Heat-bath dynamics of sequences of 5 letters with forbidden neighbours

Each site of an infinite chain holds one of a, b, c, d, e. There may be no string ae, be, cd, dc, de, ea, eb or ed. All allowed configurations have equal weight. At rate 1 each site is redrawn given all the others. Bound the generator's gap Δ in equilibrium.

All bounds are rounded outwards (lower ones down, upper ones up). The percentage width comes from the printed bounds, as does the percentage after “at least”, which is rounded down.

Minus the generator is H = Σhᵢ, with projectors hᵢ = 1 − (conditional average over site i). In each context, with a dot for that site, the odds of a:b:c:d:e are
1:1:1:1:0 in a·a a·b b·a b·b
1:1:1:0:0 in a·c b·c c·a c·b
1:1:0:1:0 in a·d b·d d·a d·b d·d
1:1:1:0:1 in c·c
1:1:0:0:0 in c·d d·c
0:0:1:0:1 in c·e e·c e·e
Elsewhere its value is forced.
The moves connect all fillings of 3 or more sites, so only constants are invariant.

On 2 free sites (in parentheses) between fixed ones, the slowest blocks of H are
a(14 fillings, from aa)a (and 3 more with this spectrum): eigenvalues 0, 2/3, 5/6, 1 (×2), 7/6, …
a(12 fillings, from aa)c (and 3 more with this spectrum): characteristic polynomial x(x − 1)²(x − 2)⁵(72x⁴ − 288x³ + 413x² − 250x + 54), eigenvalues 0, 0.563, 0.731, 1 (×2), 1.27, …
a(ac,bc,cc,ce)e (and 3 more with this spectrum): [[4,−2,−2,0], [−2,4,−2,0], [−2,−2,7,−3], [0,0,−3,3]]/6, characteristic polynomial x(x − 1)(3x² − 6x + 2), eigenvalues 0, (3 − √3)/3, 1, (3 + √3)/3
c(12 fillings, from aa)c: characteristic polynomial x(x − 1)²(x − 2)⁵(12x² − 19x + 6)(12x² − 29x + 16), eigenvalues 0, (19 − √73)/24, (29 − √73)/24, 1 (×2), (19 + √73)/24, …
c(ac,bc,cc,ce,ec,ee)e (and 1 more with this spectrum): [[3,−1,−1,0,−1,0], [−1,3,−1,0,−1,0], [−1,−1,5,−2,−1,0], [0,0,−2,4,0,−2], [−1,−1,−1,0,5,−2], [0,0,0,−2,−2,4]]/4, eigenvalues 0, 1/2, 1 (×2), 3/2, 2

The transfer matrix on a, b, c, d, e is [[1,1,1,1,0], [1,1,1,1,0], [1,1,1,0,1], [1,1,0,1,0], [0,0,1,0,1]]. From x(x⁴ − 5x³ + 4x² + 4x − 2) = 0 its top eigenvalue is 3.641, with eigenvector (1, 1, 0.8840, 0.7572, 0.3347). Unrounded, these give P(a) = 0.28845, P(b) = 0.28845, P(c) = 0.22539, P(d) = 0.16540, P(e) = 0.03231.

Upper bounds. A test function Σₓe^(ikx)uₓ gives Δ ≤ f/S, its Dirichlet form over its variance, per site. Below, [w] is 1 where the string w occurs and 0 elsewhere. For u = [e] at k = 0, f sums probability × rate × |change|² over one direction of each move that contributes: c(e→a)c 0.0170 × 1/4 × 1; c(e→b)c 0.0170 × 1/4 × 1; c(e→c)c 0.0170 × 1/4 × 1; c(e→c)e 0.00644 × 1/2 × 1; e(e→c) 0.00887 × 1/2 × 1. S is the Fourier sum of the covariances at all distances, and both come from unrounded values. The best few distinct bounds from each length of string, with k the best multiple of π/2 or π/3 for each u:
u | mean | covariance at distance 0, 1, … | k | S | f | Δ ≤
[c] | 0.225 | 0.175, 0.0111, 0.0172 | 0 | 0.253 | 0.137 | 0.542
[e] | 0.0323 | 0.0313, 0.00783, 0.00383 | 0 | 0.0608 | 0.0204 | 0.336
[c] − [d] | 0.0600 | 0.387, 0.104, 0.0436 | 0 | 0.755 | 0.298 | 0.395
[d] − [e] | 0.133 | 0.180, 0.0366, 0.0246 | 0 | 0.340 | 0.138 | 0.406
[ce] | 0.0234 | 0.0229, −0.000549, 0.00122 | 0 | 0.02599 | 0.01397 | 0.538
[ee] | 0.00887 | 0.00879, 0.00236, 0.000591 | 0 | 0.01574 | 0.01131 | 0.719
Optimizing u on 2, 3, 4 sites (12, 44, 160 parameters, 0.1 s) gives Δ ≤ 0.213, 0.203, 0.201 at k = 0.

Lower bounds. Let εₘ be the least nonzero level of m consecutive terms with the worst fixed boundary. Terms more than 1 apart commute, so their products are ≥ 0, and ‖h‖ ≤ 1. Squaring the block and adding its translates, as Knabe did, then gives Δ ≥ (mεₘ − 1)/(m − 1). Gosset and Mozgunov's weights j(m + 1 − j) on the terms give (25/21)(ε₄ − 1/5) at m = 4. More flexibly, a semidefinite program makes Σᵢⱼhᵢhⱼ/(m − |i − j|) − γΣhᵢ/m + Y⊗1 − 1⊗Y ≥ 0 on the block, where Y acts on the excited states of m − 1 terms, within each class of strings that they connect. Over all translates Y cancels and only distant products are missing, so H² ≥ γH and Δ ≥ γ.
m | largest matrix | εₘ ≥ | that boundary | Knabe | Gosset–Mozgunov | unknowns in Y | γ | seconds
2 | 14 | 0.4226 | a…e | none | none | 62 | fails (≈ −0.14) | 0.06
3 | 51 | 0.3190 | c…c | none | 0.0263 | 1068 | 0.130 | 0.8
4 | 185 | 0.2615 | c…c | 0.0153 | 0.0732 | – | not run | 0.2

What mattered at m = 3. Each version of that inequality is limited by a worst block state (uncertified), whose products at distance 0, 1, … add up to about the best γ, in units of its energy. With Y = 0 it has 24.4, 51.2, 24.4% of its energy on successive terms, whereas Y forces equal shares.
version | % of its energy in the leading contexts | products by distance | γ
Y = 0 | c·c: 53, c·e: 7, e·c: 7, e·e: 4, the rest: 29 | 1.000, −1.025, 0.022 | none
no products beyond distance 1 | c·c: 56, e·e: 10, c·e: 9, e·c: 9, the rest: 16 | 1.000, −1.009 | none
full | c·c: 42, c·e: 8, e·c: 8, a·c: 5, the rest: 37 | 1.000, −0.897, 0.028 | 0.130

So 0.130 ≤ Δ ≤ 0.201, a width of 35% of the upper bound. The level ε₄ exceeds Δ by at least 30%.